The head of the 1 ← 0 band of ¹⁵N³⁵Cl⁻

For the ⁴Σ⁻ state of ¹⁵N³⁵Cl⁻, with electron spin ignored, let ρ = r/(2.761 Å) > 0 be the scaled bond length and z = 1 − 1/ρ. At rotational quantum number J, in cm⁻¹,

H_J = 0.2107(−d²/dρ² + J(J + 1)/ρ²) + V, V = 26990z² − 55600z³ − 11900z⁴ + 13500z⁵ + 500000z⁶.

The constant B = 0.2107 belongs to the reduced mass 10.497 u. V was fitted to B3LYP/def2-TZVPPD energies from 2.44 to 3.42 Å (rms error 0.3 cm⁻¹ about its unrounded minimum) and made to keep a single well outside that range; the rounded numbers define H_J.

Its eigenvalues are E(v, J), v = 0, 1, …. The R branch has lines R(J) = E(1, J + 1) − E(0, J). Find a J at which they stop rising and turn back, and prove it. All claims are about this model, not about experiment.

Bounds, including derived ones, are rounded outwards (lower ones down, upper ones up). Widths come from the rounded bounds, not all of which are printed.

An uncertified grid solution has rotational constants B₀ = 0.207957 and B₁ = 0.202327. With m = J + 1 the lines are then near 143.29 + 0.410284m − 0.00563m², highest at J ≈ 35.4. The centrifugal term −4Dm³, with D = 0.2107²/26990 = 1.64×10⁻⁶, moves this to 33.4, and the grid's own lines peak at J = 32. A proof needs opposite signs for

R(32) − R(31) = E(1, 33) − E(1, 32) − E(0, 32) + E(0, 31),
R(33) − R(32) = E(1, 34) − E(1, 33) − E(0, 33) + E(0, 32).

Upper bounds alone decide neither. Sharp lower bounds up to v = 1 need a rough one on v = 2. Sturm's theorem gives V ≥ 13500(z + 0.001)² − 1 on z < 1. This Kratzer potential has the exact levels 13500·1.001²·(1 − g/n²) − 1, with g = 13500/0.2107 = 64072.1405 and n = v + ½ + √(g + (J + ½)²). Hence E(2, 31) ≥ 462.6 (n = 257.577225), E(2, 32) ≥ 475.3 (n = 257.702646), E(2, 33) ≥ 488.4 (n = 257.831922) and E(2, 34) ≥ 501.8 (n = 257.965047).

At J = 33, the 2 functions ρ^(338.2 + k) exp(−330ρ), k = 0, 1, have Ritz values θ = 305.74, 442.97, rounded up. The residuals (H − θᵢ)φᵢ of the Ritz vectors have the Gram matrix

G ≈ [60.42, −36.55; −36.55, 208.4].

The distances to 488.4 are d = 182.7, 45.44. Lehmann's lower bounds are the eigenvalues of the matrix form of Temple's formula,

θᵢδᵢⱼ − Gᵢⱼ/√(dᵢdⱼ) ≈ [305.41, 0.40; 0.40, 438.38],

namely E(0, 33) ≥ 305.40 and E(1, 33) ≥ 438.37.

The table's first two rows take their upper bounds from ρ^338.2 to ρ^339.2, times exp(−330ρ), and each later row adds one power at either end. Widths of enclosures are relative to 2B = 0.4214, the spacing of lines near the band's origin. Bounds that are not printed are kept to 7 decimals. Lehmann's times leave out optimizing the Kratzer potential and the exponents.

lower bounds | width of E(0, 33) | width of E(1, 33) | R(32) − R(31) | R(33) − R(32) | time
Kratzer | 5210% | 13400% | [−79, 79] | [−79, 79] | 200 ms
Lehmann, 2 functions | 81% | 1090% | [−5.0, 5.0] | [−5.0, 5.0] | 30 ms
Lehmann, 4 functions | 3.2% | 1020% | [−4.4, 4.4] | [−4.4, 4.4] | 20 ms
Lehmann, 6 functions | 0.42% | 9.5% | [−0.034, 0.052] | [−0.047, 0.037] | 30 ms
Lehmann, 8 functions | 0.0037% | 0.87% | [0.0048, 0.0118] | [−0.0098, −0.0018] | 30 ms
Lehmann, 10 functions | 7.1×10⁻⁵% | 0.056% | [0.00828, 0.00875] | [−0.00578, −0.00527] | 40 ms
Lehmann, 12 functions | 2.4×10⁻⁵% | 0.00059% | [0.0085223, 0.0085268] | [−0.0055213, −0.0055153] | 50 ms

Both signs are first decided with 8 functions. The last row gives

J | E(0, J) | E(1, J + 1) | R(J)
31 | [279.0333182, 279.0333183] | [429.3615530, 429.3615548] | [150.3282347, 150.3282366]
32 | [292.1183139, 292.1183140] | [442.4550729, 442.4550754] | [150.3367589, 150.3367615]
33 | [305.5972804, 305.5972805] | [455.9285207, 455.9285240] | [150.3312402, 150.3312436]

So the R branch of ¹⁵N³⁵Cl⁻ turns back at J = 32, about 7.05 cm⁻¹ above the band's origin. The rigid estimate 35.4 is 3 lines too late, and the corrected one, 33.4, is 1 line too late.

Gaps and ratios use the printed bounds unless stated. Intermediate decimals and uncertified values are each rounded from full precision.